Handy–Bessis bounds for the well x⁶ − 0.1x⁵ − 6x

A particle on the whole line has H = ½p² + V, with V = x⁶ − 0.1x⁵ − 6x and ħ = m = 1. Bound the lowest level, E₀.

Bounds, including derived ones, are rounded outwards (lower ones down, upper ones up). Widths come from the printed numbers.

The lowest state has no node, so μₜ = ∫xᵗψ dx are the moments of a positive measure. For a test function h, (H − E)h = R with
  R = −0.5h″ + (x⁶ − 0.1x⁵ − 6x − E)h.
At E = E₀, ∫Rψ dx = 0. Taking h = xᵗ gives
  μₜ₊₆ − 0.1μₜ₊₅ − 6μₜ₊₁ − Eμₜ − 0.5t(t − 1)μₜ₋₂ = 0
With μ₀ = 1, in terms of E, μ₁, μ₂, μ₃, μ₄ and μ₅,
  μ₆ = E + 6μ₁ + 0.1μ₅
  μ₇ = 0.1E + 0.6μ₁ + Eμ₁ + 6μ₂ + 0.01μ₅
  μ₈ = 1 + 0.01E + 0.06μ₁ + 0.1Eμ₁ + 0.6μ₂ + Eμ₂ + 6μ₃ + 0.001μ₅
  μ₉ = (1000 + 10E + 30060μ₁ + 100Eμ₁ + 600μ₂ + 1000Eμ₂ + 6000μ₃ + 10000Eμ₃ + 60000μ₄ + μ₅)/10000

Their Hankel matrix must be positive. For instance,
  μ₄μ₆ − μ₅² = Eμ₄ + 6μ₁μ₄ + 0.1μ₄μ₅ − μ₅² ≥ 0
  μ₆μ₈ − μ₇² = E + 6μ₁ − 0.1E²μ₁ − 0.6Eμ₂ + E²μ₂ + 6Eμ₃ + 0.1μ₅ − 0.6Eμ₁² − E²μ₁² − 3.6μ₁μ₂ − 6Eμ₁μ₂ + 36μ₁μ₃ − 0.01Eμ₁μ₅ − 36μ₂² − 0.06μ₂μ₅ + 0.1Eμ₂μ₅ + 0.6μ₃μ₅ ≥ 0
Where that fails, some h has R > 0, which the integral above forbids at E₀. At E = −4,
  h = x⁴ − 4x³ + 4x² − 0.5x + 1.2
  h″ = 12x² − 24x + 8
  R = x¹⁰ − 4.1x⁹ + 4.4x⁸ − 0.9x⁷ + 1.25x⁶ − 6.12x⁵ + 28x⁴ − 40x³ + 13x² + 2.8x + 0.8
R is positive, with minimum 0.13 at x ≈ 1.01. As h > 0 too, the local energy E + R/h exceeds E, and E₀ > −4 (Barta).
At E = −2.1,
  h = x⁸ − 2x⁷ − 4x⁶ + 5x⁵ + 11x⁴ − 4x³ − 7.5x² − 7x − 0.8
  h″ = 56x⁶ − 84x⁵ − 120x⁴ + 100x³ + 132x² − 24x − 15
  R = x¹⁴ − 2.1x¹³ − 3.8x¹² + 5.4x¹¹ + 10.5x¹⁰ − 11.1x⁹ + 7x⁸ + 13.55x⁷ − 66.5x⁶ − 13.42x⁵ + 107.1x⁴ − 13.4x³ − 39.75x² + 2.1x + 5.82
R is positive, with minimum 0.048 at x ≈ 0.623. Here h changes sign at x ≈ −0.131 and 1.70. Kept only where h < 0, so that hR < 0, the test function is a trial state of energy below E, so E₀ < −2.1.
The table has the best bounds found as more moments are used, each with an exactly checked h. Diagonalization guides the search for E. The interval's width is relative to the first excitation energy, E₁ − E₀ ≈ 4.13.

moments up to | matrix size | E₀ | width | seconds
x⁶ | 4 | ≥ −5.2 | — | 0.02
x⁸ | 5 | ≥ −5.2 | — | 0.02
x¹⁰ | 6 | ≥ −3.8 | — | 0.03
x¹² | 7 | [−3.2, −0.3] | 0.70 | 0.04
x¹⁴ | 8 | [−3.2, −2.26] | 0.23 | 0.04
x¹⁶ | 9 | [−2.71, −2.27] | 0.11 | 0.05
x²⁰ | 11 | [−2.62, −2.544] | 0.018 | 0.08
x²⁴ | 13 | [−2.5680, −2.556] | 0.0029 | 0.1
x²⁸ | 15 | [−2.5641, −2.5623] | 4.4×10⁻⁴ | 0.2
x³² | 17 | [−2.56362, −2.56336] | 6.3×10⁻⁵ | 0.2
x⁴⁰ | 21 | [−2.5634273, −2.5634220] | 1.3×10⁻⁶ | 0.4

Any positive factor may multiply both the measure and the test function, which changes the recursion. With moments up to x²⁰, and factors scaled to the diagonalized state's size:

factor | E₀ | width
exp(−0.13x²) | [−2.605, −2.546] | 0.014
exp(−0.3x²) | [−2.591, −2.543] | 0.012
exp(−0.8x²) | [−2.571, −2.542] | 0.0070
exp(−0.06x⁴) | [−2.581, −2.556] | 0.0061
exp(−0.14x⁴) | [−2.5659, −2.5608] | 0.0012
exp(−0.3x⁴) | [−2.56362, −2.56303] | 1.4×10⁻⁴

With the factor exp(−0.3x⁴),
  R = −0.5h″ + 1.2x³h′ + (0.28x⁶ − 0.1x⁵ + 1.8x² − 6x − E)h
  0.28μₜ₊₆ − 0.1μₜ₊₅ + 0.6(2t + 3)μₜ₊₂ − 6μₜ₊₁ − Eμₜ − 0.5t(t − 1)μₜ₋₂ = 0
At E = −2.6,
  h = x⁶ − x⁵ − 5x⁴ + 11x² + 11x + 4.4
  h′ = 6x⁵ − 5x⁴ − 20x³ + 22x + 11
  h″ = 30x⁴ − 20x³ − 60x² + 22
  R = 0.28x¹² − 0.38x¹¹ − 1.3x¹⁰ + 0.5x⁹ + 12.08x⁸ − 11.82x⁷ − 24.268x⁶ + 26.96x⁵ + 18.2x⁴ − 23x³ + 0.52x² + 2.2x + 0.44
R is positive, with minimum 0.057 at x ≈ 1.30. Also h > 0, so E₀ > −2.6.
At E = −2.45,
  h = x⁶ − 20x⁵ + 110x⁴ − 184x² − 216x − 66
  h′ = 6x⁵ − 100x⁴ + 440x³ − 368x − 216
  h″ = 30x⁴ − 400x³ + 1320x² − 368
  R = 0.28x¹² − 5.7x¹¹ + 32.8x¹⁰ − 11x⁹ − 42.52x⁸ − 204.08x⁷ + 851.57x⁶ − 702.4x⁵ − 518.3x⁴ + 656x³ + 66.4x² − 133.2x + 22.3
R is positive, with minimum 0.60 at x ≈ 0.281. Here h changes sign at x ≈ −0.462 and 2.04, so E₀ < −2.45.

moments up to | E₀ with this factor | width | seconds
x⁶ | ≥ −4.1 | — | 0.02
x⁸ | [−3.3, 4.7] | 1.9 | 0.03
x¹⁰ | [−2.90, −2.39] | 0.12 | 0.03
x¹² | [−2.590, −2.48] | 0.027 | 0.04
x¹⁴ | [−2.577, −2.554] | 0.0056 | 0.05
x¹⁶ | [−2.5662, −2.5587] | 0.0018 | 0.06
x²⁰ | [−2.56362, −2.56303] | 1.4×10⁻⁴ | 0.09
x²⁴ | [−2.563440, −2.563395] | 1.1×10⁻⁵ | 0.1
x²⁸ | [−2.5634264, −2.5634230] | 8.2×10⁻⁷ | 0.2
x³² | [−2.56342545, −2.56342519] | 6.3×10⁻⁸ | 0.2

Let E* be the lowest level for V = x⁶ − 0.05x⁵ − 6x. With test functions exp(−0.3x⁴) h,
  R = −0.5h″ + 1.2x³h′ + (0.28x⁶ − 0.05x⁵ + 1.8x² − 6x − E)h
  0.28μₜ₊₆ − 0.05μₜ₊₅ + 0.6(2t + 3)μₜ₊₂ − 6μₜ₊₁ − Eμₜ − 0.5t(t − 1)μₜ₋₂ = 0
  μ₆ = (100E + 600μ₁ − 180μ₂ + 5μ₅)/28
  μ₇ = (500E + 3000μ₁ + 2800Eμ₁ + 15900μ₂ − 8400μ₃ + 25μ₅)/784
  μ₈ = (78400 + 2500E + 15000μ₁ + 14000Eμ₁ + 79500μ₂ + 78400Eμ₂ + 428400μ₃ − 329280μ₄ + 125μ₅)/21952
At E = −2.55,
  h = x⁶ − x⁵ − 5x⁴ + 10.3x² + 11x + 4.3
  h′ = 6x⁵ − 5x⁴ − 20x³ + 20.6x + 11
  h″ = 30x⁴ − 20x³ − 60x² + 20.6
  R = 0.28x¹² − 0.33x¹¹ − 1.35x¹⁰ + 0.25x⁹ + 11.884x⁸ − 11.235x⁷ − 23.796x⁶ + 27.235x⁵ + 15.51x⁴ − 18.8x³ − 1.995x² + 2.25x + 0.665
R is positive, with minimum 0.045 at x ≈ 0.704. Also h > 0, so E* > −2.55.
At E = −2.3,
  h = x⁴ + 0.5x³ − 2.6x² − 3.5x − 0.86
  h′ = 4x³ + 1.5x² − 5.2x − 3.5
  h″ = 12x² + 3x − 5.2
  R = 0.28x¹⁰ + 0.09x⁹ − 0.753x⁸ − 0.85x⁷ + 6.5342x⁶ − 3.257x⁵ − 11.62x⁴ + 6.25x³ + 7.472x² − 4.39x + 0.622
R is positive, with minimum 0.040 at x ≈ 0.266. Here h changes sign at x ≈ −0.327 and 1.92, so E* < −2.3.
Moments up to x³² put E* in [−2.51058474, −2.51058448], and E* − E₀ in [0.05284045, 0.05284097].